A sum of squares for free fermions on an open chain of six sites

The c are fermion operators, and n = c†c. There are N particles. Enclose the lowest eigenvalue E₀ of
  (a) H = 3n₃ + 3n₄ − (3c†₁c₂ + 3c†₂c₃ + 2c†₃c₄ + 3c†₄c₅ + 3c†₅c₆ + h.c.); N = 3
  (b) H = −(2c†₁c₂ + c†₂c₃ + c†₃c₄ + c†₄c₅ + 2c†₅c₆ + h.c.); N = 3

Bounds are rounded outwards (lower ones down, upper ones up). Unless stated otherwise, percentages come from the rounded numbers as printed.

(a) The aim is to write the energy as a constant plus squares A†A, whose means cannot be negative. H is unchanged by complex conjugation and the site permutation (1 6)(2 5)(3 4). Average the ground state over the group that these generate, and write ≃ between operators that then have equal means. Then H ≃ 6n₃ − 12c†₁c₂ − 12c†₂c₃ − 4c†₃c₄. Take
  A₁ = 3c₂ − 6c₃ + 4c₄ − c₆
    A₁†A₁ = 9n₂ + 36n₃ + 16n₄ + n₆ − (18c†₂c₃ − 12c†₂c₄ + 3c†₂c₆ + 24c†₃c₄ − 6c†₃c₆ + 4c†₄c₆ + h.c.) ≃ n₁ + 9n₂ + 52n₃ − 8c†₁c₃ + 12c†₁c₄ − 6c†₁c₅ − 36c†₂c₃ + 24c†₂c₄ − 48c†₃c₄
  A₂ = 4c₁ − 5c₂ + 5c₃
    A₂†A₂ = 16n₁ + 25n₂ + 25n₃ − (20c†₁c₂ − 20c†₁c₃ + 25c†₂c₃ + h.c.) ≃ 16n₁ + 25n₂ + 25n₃ − 40c†₁c₂ + 40c†₁c₃ − 50c†₂c₃
  A₃ = 5c†₁ + 6c†₂ + 3c†₃ + c†₄
    A₃†A₃ = 71 − 25n₁ − 36n₂ − 9n₃ − n₄ − (30c†₁c₂ + 15c†₁c₃ + 5c†₁c₄ + 18c†₂c₃ + 6c†₂c₄ + 3c†₃c₄ + h.c.) ≃ 71 − 25n₁ − 36n₂ − 10n₃ − 60c†₁c₂ − 30c†₁c₃ − 10c†₁c₄ − 36c†₂c₃ − 12c†₂c₄ − 6c†₃c₄
  (Σn − 3) ≃ −3 + 2n₁ + 2n₂ + 2n₃, whose mean is 0
Let W = 3A₁†A₁ + 5A₂†A₂ + 6A₃†A₃ + 33(Σn − 3), and compare it with the energy term by term:
operator | coefficient in W | in 48H
c†₁c₂ | 5·(−40) + 6·(−60) = −560 | −576
c†₂c₃ | 3·(−36) + 5·(−50) + 6·(−36) = −574 | −576
c†₃c₄ | 3·(−48) + 6·(−6) = −180 | −192
n₃ | 3·52 + 5·25 + 6·(−10) + 33·2 = 287 | 288
n₂ | 3·9 + 5·25 + 6·(−36) + 33·2 = 2 | 0
c†₂c₄ | 3·24 + 6·(−12) = 0 | 0
c†₁c₅ | 3·(−6) = −18 | 0
c†₁c₄ | 3·12 + 6·(−10) = −24 | 0
c†₁c₃ | 3·(−8) + 5·40 + 6·(−30) = −4 | 0
n₁ | 3 + 5·16 + 6·(−25) + 33·2 = −1 | 0
1 | 6·71 + 33·(−3) = 327 | 0
So 48H ≃ W − 327 + n₁ − 2n₂ + n₃ − 16c†₁c₂ + 4c†₁c₃ + 24c†₁c₄ + 18c†₁c₅ − 2c†₂c₃ − 12c†₃c₄. As ⟨W⟩ ≥ 0 and products of n's have means in [0, 1] and the other terms in [−½, ½], E₀ ≥ (−327 − 2 − 8 − 2 − 12 − 9 − 1 − 6)/48 = −367/48 ≥ −7.6459.

For an upper bound, take the state (unnormalized; a ket lists its sites' occupations, and its own creation operators stand in the order of those sites):
  4|110010⟩ + 3|110001⟩ + 4|101010⟩ + 4|101001⟩ + 3|100110⟩ + 4|100101⟩ + 3|100011⟩ + 3|011010⟩ + 3|011001⟩ + 3|010110⟩ + 4|010101⟩ + 4|010011⟩ on sites 1, 2, 3, 4, 5 and 6, with ⟨c†₁c₂⟩ = ⟨c†₅c₆⟩ = 61/150, ⟨c†₂c₃⟩ = ⟨c†₄c₅⟩ = 14/75, ⟨c†₃c₄⟩ = 49/150, ⟨n₃⟩ = ⟨n₄⟩ = 1/3
This gives −12·(61/150) − 12·(14/75) − 4·(49/150) = −632/75 from the hopping and 6·(1/3) = 2 from the site terms. So ⟨H⟩ = −482/75 ≤ −6.4266.

Hence −7.6459 ≤ E₀ ≤ −6.4266, a gap of 14% of the energy that the trial state gains by hopping (8.427). Numerically (uncertified) E₀ ≈ −7.1036, so the upper bound has 56% of the slack. Of the unrounded lower bound's slack in the ground state, in shares rounded to add up, the squares in turn hold 4%, 5%, 3%, and the leftover terms 88%.

(b) Average as before. Then H ≃ −8c†₁c₂ − 4c†₂c₃ − 2c†₃c₄. Take
  A₁ = 5c₁ − 5c₂ + 2c₃
    A₁†A₁ = 25n₁ + 25n₂ + 4n₃ − (25c†₁c₂ − 10c†₁c₃ + 10c†₂c₃ + h.c.) ≃ 25n₁ + 25n₂ + 4n₃ − 50c†₁c₂ + 20c†₁c₃ − 20c†₂c₃
  A₂ = c₁ − 3c₃ + 3c₄ − c₅
    A₂†A₂ = n₁ + 9n₃ + 9n₄ + n₅ − (3c†₁c₃ − 3c†₁c₄ + c†₁c₅ + 9c†₃c₄ − 3c†₃c₅ + 3c†₄c₅ + h.c.) ≃ n₁ + n₂ + 18n₃ − 6c†₁c₃ + 6c†₁c₄ − 2c†₁c₅ − 6c†₂c₃ + 6c†₂c₄ − 18c†₃c₄
  A₃ = 5c†₁ + 5c†₂ + 3c†₃ + c†₄
    A₃†A₃ = 60 − 25n₁ − 25n₂ − 9n₃ − n₄ − (25c†₁c₂ + 15c†₁c₃ + 5c†₁c₄ + 15c†₂c₃ + 5c†₂c₄ + 3c†₃c₄ + h.c.) ≃ 60 − 25n₁ − 25n₂ − 10n₃ − 50c†₁c₂ − 30c†₁c₃ − 10c†₁c₄ − 30c†₂c₃ − 10c†₂c₄ − 6c†₃c₄
  (Σn − 3) ≃ −3 + 2n₁ + 2n₂ + 2n₃, whose mean is 0
Let W = 6A₁†A₁ + 5A₂†A₂ + 3A₃†A₃ − 40(Σn − 3):
operator | in W | in 60H
c†₁c₂ | 6·(−50) + 3·(−50) = −450 | −480
c†₂c₃ | 6·(−20) + 5·(−6) + 3·(−30) = −240 | −240
c†₃c₄ | 5·(−18) + 3·(−6) = −108 | −120
n₁ | 6·25 + 5 + 3·(−25) − 40·2 = 0 | 0
c†₁c₃ | 6·20 + 5·(−6) + 3·(−30) = 0 | 0
n₂ | 6·25 + 5 + 3·(−25) − 40·2 = 0 | 0
n₃ | 6·4 + 5·18 + 3·(−10) − 40·2 = 4 | 0
c†₁c₄ | 5·6 + 3·(−10) = 0 | 0
c†₁c₅ | 5·(−2) = −10 | 0
c†₂c₄ | 5·6 + 3·(−10) = 0 | 0
1 | 3·60 − 40·(−3) = 300 | 0
So 60H ≃ W − 300 − 4n₃ − 30c†₁c₂ + 10c†₁c₅ − 12c†₃c₄. Thus E₀ ≥ (−300 − 4 − 15 − 5 − 6)/60 = −11/2 = −5.5.

For an upper bound, take the product:
  |10⟩ + |01⟩ on sites 1 and 2, with ⟨c†₁c₂⟩ = 1/2
  |1100⟩ + 3|1010⟩ + 3|1001⟩ + 3|0110⟩ + 3|0101⟩ + |0011⟩ on sites 3, 4, 5 and 6, with ⟨c†₃c₄⟩ = ⟨c†₅c₆⟩ = 9/19, ⟨c†₄c₅⟩ = 3/19
The blocks are created one after another. Between two of them, hopping has mean 0, and densities are independent. This gives −4·(1/2) − 6·(9/19) − 2·(3/19) = −98/19 from the hopping. So ⟨H⟩ = −98/19 ≤ −5.1578.

Hence −5.5 ≤ E₀ ≤ −5.1578, a gap of 6.6% of the energy that the trial state gains by hopping (5.158). Numerically E₀ ≈ −5.3285, so the lower bound has 50% of the slack. The squares hold 7%, 2%, 9%, and the leftover terms 82%.